Glauber dynamics of the three-state Potts model on the square–octagon lattice

Every site of the square–octagon lattice (each site has 2 square bonds and 1 linking bond) has a colour a, b or c. A configuration's weight has a factor 3/5 per square bond with equal colours and 5/3 per linking bond with equal colours. At rate 1 each site is redrawn given the rest. Bound the generator's least nonzero decay rate Δ, for all large periodic systems whose sides are multiples of 6 cells.

All bounds and ranges are rounded outwards (lower limits down, upper ones up). The percentage width comes from the printed bounds.

Dobrushin's bound. A one-site difference between two coupled copies heals at rate 1. It spreads to a neighbour no faster than its influence, the total variation by which it changes that neighbour's law. So Δ ≥ 1 − Σ influence. Throughout, outside neighbours are treated as independent, even if shared or adjacent, which only adds cases. A site's law, as one neighbour (the partner) changes, with one row for each value of its odds, up to symmetry:
other neighbours | odds a:b:c without the partner | odds if the partner is a, b, c | influence
square bond:
square a, linking a | 1:1:1 | 3:5:5, 5:3:5, 5:5:3 | 2/13
square a, linking b | 9:25:15 | 27:125:75, 3:5:5, 9:25:9 | 110/559
linking bond:
square ab | 3:3:5 | 5:3:5, 3:5:5, 9:9:25 | 110/559
square aa | 9:25:25 | 3:5:5, 27:125:75, 27:75:125 | 50/227
Here 1 − (2·110/559 + 1·50/227) gives Δ ≥ 0.386.

Pairs. Minus the generator is a sum H of projectors hₓ = 1 − (conditional average over site x), which commute unless adjacent, so H² ≥ H + Σ{h,h′} over bonds. Also {h,h′} ≥ −c(h + h′), with c the two sites' maximal correlation given the rest. The largest distinct values:
bond | their odds without each other | joint weights | c²
square | 1:1:1, 9:25:15 | [[27,125,75], [45,75,75], [45,125,45]] | 0.02926
square | 9:25:15, 9:25:15 | [[81,375,225], [375,625,625], [225,625,225]] | 0.03616
square | 9:25:15, 9:15:25 | [[243,675,1125], [1125,1125,3125], [675,1125,1125]] | 0.03414
square | 9:25:15, 15:25:9 | [[27,75,27], [125,125,75], [75,125,27]] | 0.03197
linking | 9:25:25, 9:25:25 | [[81,135,135], [135,625,375], [135,375,625]] | 2500/51529
linking | 9:25:25, 3:3:5 | [[135,81,135], [225,375,375], [225,225,625]] | 0.0414
linking | 9:25:25, 25:9:25 | [[1125,243,675], [1875,1125,1875], [1875,675,3125]] | 302500/8708401
linking | 3:3:5, 3:3:5 | [[45,27,45], [27,45,45], [45,45,125]] | 12100/312481
So c ≤ 0.1902 on square bonds and 50/227 on linking bonds. Then 1 − (2·0.1902 + 1·50/227) gives Δ ≥ 0.399.

The coefficient of h may depend on the other sites, which h leaves alone. An exact check shows {h,h′} + ah + a′h′ ≥ 0 with these a, listed by the site's odds without its partner, for partner a, b, c:
square bond: 1:1:1 → 0.16, 0.16, 0.16; 9:25:15 → 0.17, 0.23, 0.17; 9:15:25 → 0.17, 0.17, 0.23; 25:9:15 → 0.23, 0.17, 0.17; 15:9:25 → 0.17, 0.17, 0.23; 25:15:9 → 0.23, 0.17, 0.17; 15:25:9 → 0.17, 0.23, 0.17
linking bond: 9:25:25 → 0.25, 0.22, 0.22; 25:9:25 → 0.22, 0.25, 0.22; 25:25:9 → 0.22, 0.22, 0.25; 3:3:5 → 0.17, 0.17, 0.23; 3:5:3 → 0.17, 0.23, 0.17; 5:3:3 → 0.23, 0.17, 0.17
Over its bonds, a site's a add up, for example, to 0.16 + 0.23 + 0.17 = 0.56 amid square ab, linking a; 0.16 + 0.23 + 0.17 = 0.56 amid square ac, linking a; 0.16 + 0.23 + 0.17 = 0.56 amid square ab, linking b; 0.17 + 0.17 + 0.23 = 0.57 amid square ac, linking b; 0.17 + 0.17 + 0.23 = 0.57 amid square ab, linking c; 0.16 + 0.23 + 0.17 = 0.56 amid square ac, linking c; 0.17 + 0.17 + 0.23 = 0.57 amid square bc, linking a. The largest possible sum is 0.57, so Δ ≥ 0.43.

Clusters. A semidefinite program shares the products in H² among the bonds and the connected sets of k sites, so that each set's Σb{h,h′} + Σah is ≥ 0 for every boundary. Then Δ ≥ 1 − Σa, summed over the sets that contain a site.
k | shapes | boundary cases | Δ ≥ (each a constant) | Δ ≥ (each a depends on the neighbours) | unknowns in the latter | seconds
2 | 2 | 49 | 0.399 | 0.443 | 39 | 0.1
3 | 2 | 259 | 0.440 | 0.475 | 149 | 6
Without the positive products of non-neighbours, k = 3 gives 0.471.

Upper bound. Δ ≤ ⟨H²⟩/⟨H⟩ for any test function. Take Σεₓuₓ, with u = 1, 0, 0 on a, b, c and ε changing sign across square bonds only. With dₓ = hₓuₓ, the ratio is 1 + 2Σ_bonds Re(ε*ε′)⟨dd′⟩/Σ_sites |ε|²⟨d²⟩. Each average lies between its extremes over all boundary conditions of a surrounding patch:
patch | ⟨d²⟩ | ⟨dd′⟩ square | ⟨dd′⟩ linking | Δ ≤
6 sites (0.03 s) | 0.186 to 0.217 | 0.0256 to 0.0321 | −0.0409 to −0.0289 | 0.631
10 sites (0.1 s) | 0.199 to 0.211 | 0.0277 to 0.0312 | −0.0378 to −0.0323 | 0.585
12 sites (0.5 s) | 0.2 to 0.209 | 0.0285 to 0.0307 | −0.0373 to −0.0342 | 0.564
Per cell, the last is 1 + (−8·0.0285 − 4·0.0342)/(4·0.209). So 0.475 ≤ Δ ≤ 0.564, a width of 16% of the upper bound.